The mixture A₅B₂C in a three-dimensional trap, with Gaussian forces

Five bosons A of mass 2, two bosons B of mass 1 and one particle C of mass 1 move in ℝ³, each with p²/2m + ½mx² (ħ = ω = 1). A pair at distance r has V = 0 for AA, V = −0.5 exp(−r²) for AB, V = −1.5 exp(−r²) for AC, V = 0 for BB and V = −1.5 exp(−r²) for BC. E is the ground-state energy.

Bounds, including those on the pairs' levels, are rounded outwards (lower ones down, upper ones up). The gap and percentages come from the printed numbers.

The total mass is 10 + 2 + 1 = 13. Post's identity makes H − 3/2 a sum of pair terms ½wp² + ½kr² + V, with k = mm′/13 and w = (m + m′)²/(13mm′). Bazley's projection certifies their levels.
pair | number | k | w | √(wk) | first order | level ≥
AA | 10 | 4/13 | 4/13 | 0.30769 | 0.4615 + 0 | 0.4615
AB | 10 | 2/13 | 9/26 | 0.2308 | 0.3462 − 0.1265 | 0.1940
AC | 5 | 2/13 | 9/26 | 0.2308 | 0.3462 − 0.3795 | −0.2522
BB | 1 | 1/13 | 4/13 | 0.15385 | 0.2308 + 0 | 0.2307
BC | 2 | 1/13 | 4/13 | 0.15385 | 0.2308 − 0.2887 | −0.3375
So E ≥ 1.5 + 10 × 0.4615 + 10 × 0.1940 − 5 × 0.2522 + 0.2307 − 2 × 0.3375 = 6.3497.

The internal kinetic energy of A₅ and B₂ can be reshared, since any normalized mix of pᵢ − P/N, pⱼ − P′/N′ and two species' relative momentum is conjugate to r, with P and P′ their total momenta. A share s from N bosons of total mass M gives like pairs w = 4s/M, and n unlike pairs √w = Σ√(s(N − 1)²/Mn) + √((M + M′)²/13MM′n). A gives 0.515 (was 10/13) to AA, 0.212 (was 2/13) to AB and 0.273 (was 1/13) to AC; B gives 0.642 (was 10/13) to AB, 0.062 (was 2/13) to BB and 0.296 (was 1/13) to BC (0.34 s to optimize).
pair | w, rounded down | √(wk) | first order | level ≥
AA | 0.515 × 2/5 ≥ 0.20600 | 0.25176 | 0.3776 + 0 | 0.3776
AB | [√(0.212 × 4/25) + √(0.642 × 1/20) + √(18/325)]² ≥ 0.35841 | 0.2348 | 0.3522 − 0.1245 | 0.2027
AC | [√(0.273 × 8/25) + √(121/650)]² ≥ 0.52856 | 0.28516 | 0.4277 − 0.3112 | −0.0493
BB | 0.062 × 2 ≥ 0.12400 | 0.097665 | 0.1465 + 0 | 0.1464
BC | [√(0.296 × 1/4) + √(9/52)]² ≥ 0.47341 | 0.1908 | 0.2862 − 0.2310 | −0.1498
Now E ≥ 1.5 + 10 × 0.3776 + 10 × 0.2027 − 5 × 0.0493 + 0.1464 − 2 × 0.1498 = 6.9033.

From above take exp(−½Σar²), with a = 0.33 for AA, 0.23 for AB, 0.36 for AC, 0.088 for BB and 0.22 for BC. A pair has ⟨r²⟩ = (3/2)R and ⟨exp(−r²)⟩ = (1 + R)^(−3/2), where R is its resistance in a network of conductances a. Modes within A have stiffness 5 × 0.33 + 2 × 0.23 + 1 × 0.36 = 2.47 and within B have stiffness 5 × 0.23 + 2 × 0.088 + 1 × 0.22 = 1.546. Energies are rounded up.
pair | R | (3/4)a(1/m + 1/m′) | (3/4)kR | ⟨V⟩ | all such pairs
AA | 2/2.47 ≈ 0.8097 | 0.2475 | 0.1869 | 0 | 4.3440
AB | (4/5)/2.47 + (1/2)/1.546 + 1/2.654 ≈ 1.024 | 0.2588 | 0.1182 | −0.1736 | 2.0340
AC | (4/5)/2.47 + 1/2.169 ≈ 0.7849 | 0.4050 | 0.0906 | −0.6290 | −0.6670
BB | 2/1.546 ≈ 1.294 | 0.1320 | 0.0747 | 0 | 0.2067
BC | (1/2)/1.546 + 1/1.4498 ≈ 1.0132 | 0.3300 | 0.0585 | −0.5251 | −0.2732
With the centre of mass, E ≤ 7.1445.

So 6.9033 ≤ E ≤ 7.1445. The gap 0.2412 is 4.1% of the trial state's Σ|⟨V⟩| = 5.93, and resharing closed 70% of Post's. Gaussians of the unrounded widths overshoot the reshared levels by totals of 0.0011 for AA, 0.0437 for AB, 0.0799 for AC, 0.0002 for BB and 0.0673 for BC, leaving 0.0490 for the trial state's extra kinetic energy and rounding.

Changing only AB gives:
V for AB | A's share to AB | Post | reshared | upper
0.5 exp(−r²) | 0.066 | 8.910 | 9.638 | 10.061
−0.25 exp(−r²) | 0.161 | 7.174 | 7.737 | 7.976
−exp(−r²) | 0.319 | 4.326 | 5.015 | 5.280